The first gap of the optical superlattice 4 cos 4x − 8 cos 6x − 10 cos 10x

An atom on the infinite line has H = −d²/dx² + V with V = 4 cos 4x − 8 cos 6x − 10 cos 10x, of period π, in recoil units. Bound the gap between bands 1 and 2.

Bounds are rounded outwards (lower ones down, upper ones up). Percentages, and bounds on the gap for this V, come from the printed numbers.

V is even, so by Floquet theory gap n lies between the levels aₙ and bₙ that grow out of cos nx and sin nx. Here they are a₁ and b₁, of antiperiod π. Subdividing the period proves V ≥ v = −14.1, against −22 from the amplitudes alone.

a₁ is the lowest level among cos x, cos 3x, cos 5x, …, where
V cos x = 2 cos 3x − 2 cos 5x − 4 cos 7x − 5 cos 9x − 5 cos 11x
V cos 3x = 2 cos x − 4 cos 3x − 3 cos 7x − 4 cos 9x − 5 cos 13x
V cos 5x = −2 cos x − 5 cos 5x + 2 cos 9x − 4 cos 11x − 5 cos 15x
V cos 7x = −4 cos x − 3 cos 3x + 2 cos 11x − 4 cos 13x − 5 cos 17x
V cos 9x = −5 cos x − 4 cos 3x + 2 cos 5x + 2 cos 13x − 4 cos 15x − 5 cos 19x
Twice the mean of f(H − E)g, for f and g up to cos 9x, is the matrix

  [1 − E, 2, −2, −4, −5]
  [2, 5 − E, 0, −3, −4]
  [−2, 0, 20 − E, 0, 2]
  [−4, −3, 0, 49 − E, 0]
  [−5, −4, 2, 0, 81 − E]

At E = −0.27 its pivots in Gaussian elimination (exact in sign) are 1.27, 2.12, 12.4, 21.5 and −4.81. As one is negative, min–max gives a₁ < −0.27. On the omitted waves H − E ≥ q² + v − E, where q ≥ 11 is the wave number. So the Schur complement is at least the matrix minus Σ uuᵀ/(q² + v − E), with u each wave's column of couplings. For the lower bound take E = −0.53:

omitted | u | denominator
cos 11x | (−5, 0, −4, 2, 0) | 121 − 14.1 + 0.53 = 107.43
cos 13x | (0, −5, 0, −4, 2) | 169 − 14.1 + 0.53 = 155.43
cos 15x | (0, 0, −5, 0, −4) | 225 − 14.1 + 0.53 = 211.43
cos 17x | (0, 0, 0, −5, 0) | 289 − 14.1 + 0.53 = 275.43
cos 19x | (0, 0, 0, 0, −5) | 361 − 14.1 + 0.53 = 347.43

The entries that change are
(1, 1): 1.53 − 25/107.43 ≈ 1.2973
(1, 3): −2 − 20/107.43 ≈ −2.1862
(1, 4): −4 + 10/107.43 ≈ −3.9069
(2, 2): 5.53 − 25/155.43 ≈ 5.3692
(2, 4): −3 − 20/155.43 ≈ −3.1287
(2, 5): −4 + 10/155.43 ≈ −3.9357
(3, 3): 20.53 − 16/107.43 − 25/211.43 ≈ 20.2628
(3, 4): 0 + 8/107.43 ≈ 0.0745
(3, 5): 2 − 20/211.43 ≈ 1.9054
(4, 4): 49.53 − 4/107.43 − 16/155.43 − 25/275.43 ≈ 49.2991
(4, 5): 0 + 8/155.43 ≈ 0.0515
(5, 5): 81.53 − 4/155.43 − 16/211.43 − 25/347.43 ≈ 81.3566

The pivots become 1.30, 2.29, 11.6, 23.9 and 3.01. As none is negative, a₁ ≥ −0.53.

b₁ is the lowest level among sin x, sin 3x, sin 5x, …, where
V sin x = −2 sin 3x + 6 sin 5x − 4 sin 7x + 5 sin 9x − 5 sin 11x
V sin 3x = −2 sin x + 4 sin 3x + 7 sin 7x − 4 sin 9x − 5 sin 13x
V sin 5x = 6 sin x + 5 sin 5x + 2 sin 9x − 4 sin 11x − 5 sin 15x
V sin 7x = −4 sin x + 7 sin 3x + 2 sin 11x − 4 sin 13x − 5 sin 17x
V sin 9x = 5 sin x − 4 sin 3x + 2 sin 5x + 2 sin 13x − 4 sin 15x − 5 sin 19x
Up to sin 9x the matrix is

  [1 − E, −2, 6, −4, 5]
  [−2, 13 − E, 0, 7, −4]
  [6, 0, 30 − E, 0, 2]
  [−4, 7, 0, 49 − E, 0]
  [5, −4, 2, 0, 81 − E]

At E = −0.86 its pivots are 1.86, 11.7, 7.95, 24.2 and −1.36. As one is negative, b₁ < −0.86. For the lower bound take E = −1.03:

omitted | u | denominator
sin 11x | (−5, 0, −4, 2, 0) | 121 − 14.1 + 1.03 = 107.93
sin 13x | (0, −5, 0, −4, 2) | 169 − 14.1 + 1.03 = 155.93
sin 15x | (0, 0, −5, 0, −4) | 225 − 14.1 + 1.03 = 211.93
sin 17x | (0, 0, 0, −5, 0) | 289 − 14.1 + 1.03 = 275.93
sin 19x | (0, 0, 0, 0, −5) | 361 − 14.1 + 1.03 = 347.93

The entries that change are
(1, 1): 2.03 − 25/107.93 ≈ 1.798368
(1, 3): 6 − 20/107.93 ≈ 5.814695
(1, 4): −4 + 10/107.93 ≈ −3.907347
(2, 2): 14.03 − 25/155.93 ≈ 13.869672
(2, 4): 7 − 20/155.93 ≈ 6.871737
(2, 5): −4 + 10/155.93 ≈ −3.935869
(3, 3): 31.03 − 16/107.93 − 25/211.93 ≈ 30.763792
(3, 4): 0 + 8/107.93 ≈ 0.074122
(3, 5): 2 − 20/211.93 ≈ 1.905629
(4, 4): 50.03 − 4/107.93 − 16/155.93 − 25/275.93 ≈ 49.799726
(4, 5): 0 + 8/155.93 ≈ 0.051305
(5, 5): 82.03 − 4/155.93 − 16/211.93 − 25/347.93 ≈ 81.856997

The pivots become 1.80, 11.6, 8.37, 25.5 and 2.48. As none is negative, b₁ ≥ −1.03.

So 0.33 ≤ a₁ − b₁ ≤ 0.76. With other numbers of waves in each sector:

waves | b₁ | a₁ | uncertainty/gap | time
1 | [−6.1, 1.1] | [−5.9, 1.1] | 2784% | 2 ms
2 | [−2.8, 0.7] | [−0.76, 0.18] | 871% | 2 ms
3 | [−1.16, −0.47] | [−0.64, 0.01] | 263% | 2 ms
4 | [−1.07, −0.65] | [−0.56, −0.14] | 165% | 2 ms
5 | [−1.03, −0.86] | [−0.53, −0.27] | 84% | 2 ms
6 | [−1.008, −0.995] | [−0.498, −0.484] | 5.3% | 2 ms
7 | [−1.0069, −0.9993] | [−0.4965, −0.4939] | 2.0% | 2 ms
8 | [−1.00637, −1.00546] | [−0.49637, −0.49537] | 0.37% | 2 ms
9 | [−1.00633, −1.00613] | [−0.49632, −0.49612] | 0.078% | 3 ms
10 | [−1.006324, −1.006273] | [−0.49632, −0.49620] | 0.034% | 2 ms
11 | [−1.0063225, −1.0063190] | [−0.4963122, −0.4963095] | 0.0012% | 3 ms
12 | [−1.0063225, −1.0063209] | [−0.49631212, −0.49631165] | 0.00041% | 4 ms

The gap therefore lies in [0.51000878, 0.51001085].

A band's Wannier function is centred on x = 0 if its two edges have the same parity, and on π/2 otherwise (Kohn, Zak). Certified with up to 24 waves, and rounded outwards:

band | bottom | top | centre
1 | a₀ ≥ −1.60 | b₁ ≤ −1.00 | π/2
2 | a₁ ≥ −0.50 | b₂ ≤ 0.75 | π/2
3 | a₂ ≥ 3.49 | a₃ ≤ 4.86 | 0

Changing one amplitude:

amplitude of cos 10x | a₁ − b₁
10 | [0.567, 0.568]
0 | [0.570, 0.571]
−5 | [0.547, 0.548]
−10 | [0.510, 0.511]
−20 | [0.395, 0.396]
−30 | [0.237, 0.238]